Certified correlations of the spin-(½, 1) XXZ two-leg ladder with single-ion anisotropy

Each cell n ∈ ℤ has spins aₙ and bₙ of lengths ½ and 1 (ħ = 1), and

H = Σₙ [aˣₙaˣₙ₊₁ + aʸₙaʸₙ₊₁ + bˣₙbˣₙ₊₁ + bʸₙbʸₙ₊₁ − 0.5 (aᶻₙaᶻₙ₊₁ + bᶻₙbᶻₙ₊₁ + aᶻₙbᶻₙ) + aˣₙbˣₙ + aʸₙbʸₙ + 0.25 (bᶻₙ)²].

Bound the mean of O = aᶻₙaᶻₙ₊₁, averaged over n, in every ground state, and then other correlations.

Bounds, including those on probabilities, are rounded outwards (lower ones down, upper ones up). Widths and probabilities come from the printed bounds.

The spectrum of O runs from −0.25 to 0.25. A matrix-product state of bond dimension χ = 48 has energy at most U = −1.694 per cell. A ground state of H is a trial state for H + tΣₙO, so if that operator's energy is at least L(t), then t⟨O⟩ ≥ L(t) − U.

For t = 2, that operator is the sum of the translates of

K = aˣ₂aˣ₃ + aʸ₂aʸ₃ + 0.6 (bˣ₁bˣ₂ + bʸ₁bʸ₂) + 0.4 (bˣ₂bˣ₃ + bʸ₂bʸ₃) + 1.5 aᶻ₂aᶻ₃ − 0.55 bᶻ₁bᶻ₂ + 0.05 bᶻ₂bᶻ₃ + 0.55 (aˣ₂bˣ₂ + aʸ₂bʸ₂) + 0.45 (aˣ₃bˣ₃ + aʸ₃bʸ₃) − 0.3 aᶻ₂bᶻ₂ − 0.2 aᶻ₃bᶻ₃ − 0.2 (bᶻ₁)² + 0.25 (bᶻ₂)² + 0.2 (bᶻ₃)².

The lowest sectors of K begin at −2.081 for total Sᶻ = 0, −2.071 for ±1 and −1.868 for ±2. So ⟨O⟩ ≥ (−2.081 + 1.694)/2 ≥ −0.194.

For t = −1, take

K = aˣ₂aˣ₃ + aʸ₂aʸ₃ + 0.02 (bˣ₁bˣ₂ + bʸ₁bʸ₂) + 0.98 (bˣ₂bˣ₃ + bʸ₂bʸ₃) − 1.5 aᶻ₂aᶻ₃ + 0.25 bᶻ₁bᶻ₂ − 0.75 bᶻ₂bᶻ₃ + 0.03 (aˣ₂bˣ₂ + aʸ₂bʸ₂) + 0.97 (aˣ₃bˣ₃ + aʸ₃bʸ₃) + 0.37 aᶻ₂bᶻ₂ − 0.87 aᶻ₃bᶻ₃ + 0.03 (bᶻ₁)² + 0.25 (bᶻ₂)² − 0.03 (bᶻ₃)².

The lowest sectors of K begin at −1.7511 for total Sᶻ = 0, −1.749 for ±1 and −1.689 for ±2. So ⟨O⟩ ≤ (−1.752 + 1.694)/(−1) ≤ 0.058.

Averaged over translations, any state's density matrix on the consecutive sites b₁, a₂, b₂, a₃, b₃, a₄, b₄ (written b₁…b₄) has equal marginals on its first and last five spins. Minimizing the energy over all such matrices, at round values of t picked with hindsight from the optimization below, gives:

t | L(t) | ⟨O⟩
−2 | −1.786 | ≤ 0.046
−1 | −1.711 | ≤ 0.017
−0.5 | −1.716 | ≤ 0.044
1 | −1.784 | ≥ −0.090
2 | −1.868 | ≥ −0.087
5 | −2.339 | ≥ −0.129

With t optimized for each side, and shown rounded, the interval closes as follows. Each row rests on separate certificates, which are not printed. Widths are fractions of the operator's spectral range.

best cluster tried of each length, by L(0) | L(0) | best t (lower, upper) | ⟨O⟩ | width | time
a₁…b₂ | −1.850 | 4.0, −1.328 | −0.228 to 0.072 | 60% | 0.1 s
b₁…b₃ | −1.781 | 2.0, −1.25 | −0.194 to 0.049 | 49% | 0.3 s
a₁…b₃ | −1.749 | 1.82, −1.34 | −0.099 to 0.026 | 25% | 0.5 s
b₁…b₄ | −1.732 | 1.5, −1.14 | −0.085 to 0.016 | 20% | 4 s

Without any U, b₁…b₄ allows −0.25 to 0.25; with U = −1.628 (χ = 1), −0.119 to 0.064; with U = −1.679 (χ = 2), −0.094 to 0.029.

The same method bounds other means. The last two columns, from the density matrix that gives L(0) and from the trial state, are uncertified.

operator | spectral range | proved on b₁…b₄ | width | at L(0) | trial state
aˣₙaˣₙ₊₁ + aʸₙaʸₙ₊₁ | 1 | −0.323 to −0.231 | 9.2% | −0.286 | −0.273
bˣₙbˣₙ₊₁ + bʸₙbʸₙ₊₁ | 2.828 | −1.141 to −1.020 | 4.3% | −1.103 | −1.067
aᶻₙaᶻₙ₊₁ | 0.5 | −0.085 to 0.016 | 20% | −0.038 | −0.029
bᶻₙbᶻₙ₊₁ | 2 | −0.183 to −0.044 | 7.0% | −0.110 | −0.087
aˣₙbˣₙ + aʸₙbʸₙ | 1.414 | −0.625 to −0.465 | 11% | −0.558 | −0.549
aᶻₙbᶻₙ | 1 | −0.131 to 0.007 | 14% | −0.062 | −0.053
(bᶻₙ)² | 1 | 0.352 to 0.523 | 17% | 0.438 | 0.446
bᶻₙaᶻₙ₊₁ | 1 | −0.094 to 0.027 | 12% | −0.034 | −0.023
bˣₙaˣₙ₊₁ + bʸₙaʸₙ₊₁ | 1.414 | 0.448 to 0.591 | 10% | 0.529 | 0.514

These averages over n have consequences. The spins bₙ and bₙ₊₁ are entangled for at least some n, as −1.02 < −1, the limit for separable states. The term −0.5 bᶻₙbᶻₙ₊₁ has a positive mean energy, at least 0.022. The spin bₙ has z component 0 with mean probability 47.7 to 64.8%. The signs of ⟨aᶻₙaᶻₙ₊₁⟩, ⟨aᶻₙbᶻₙ⟩ and ⟨bᶻₙaᶻₙ₊₁⟩ stay open.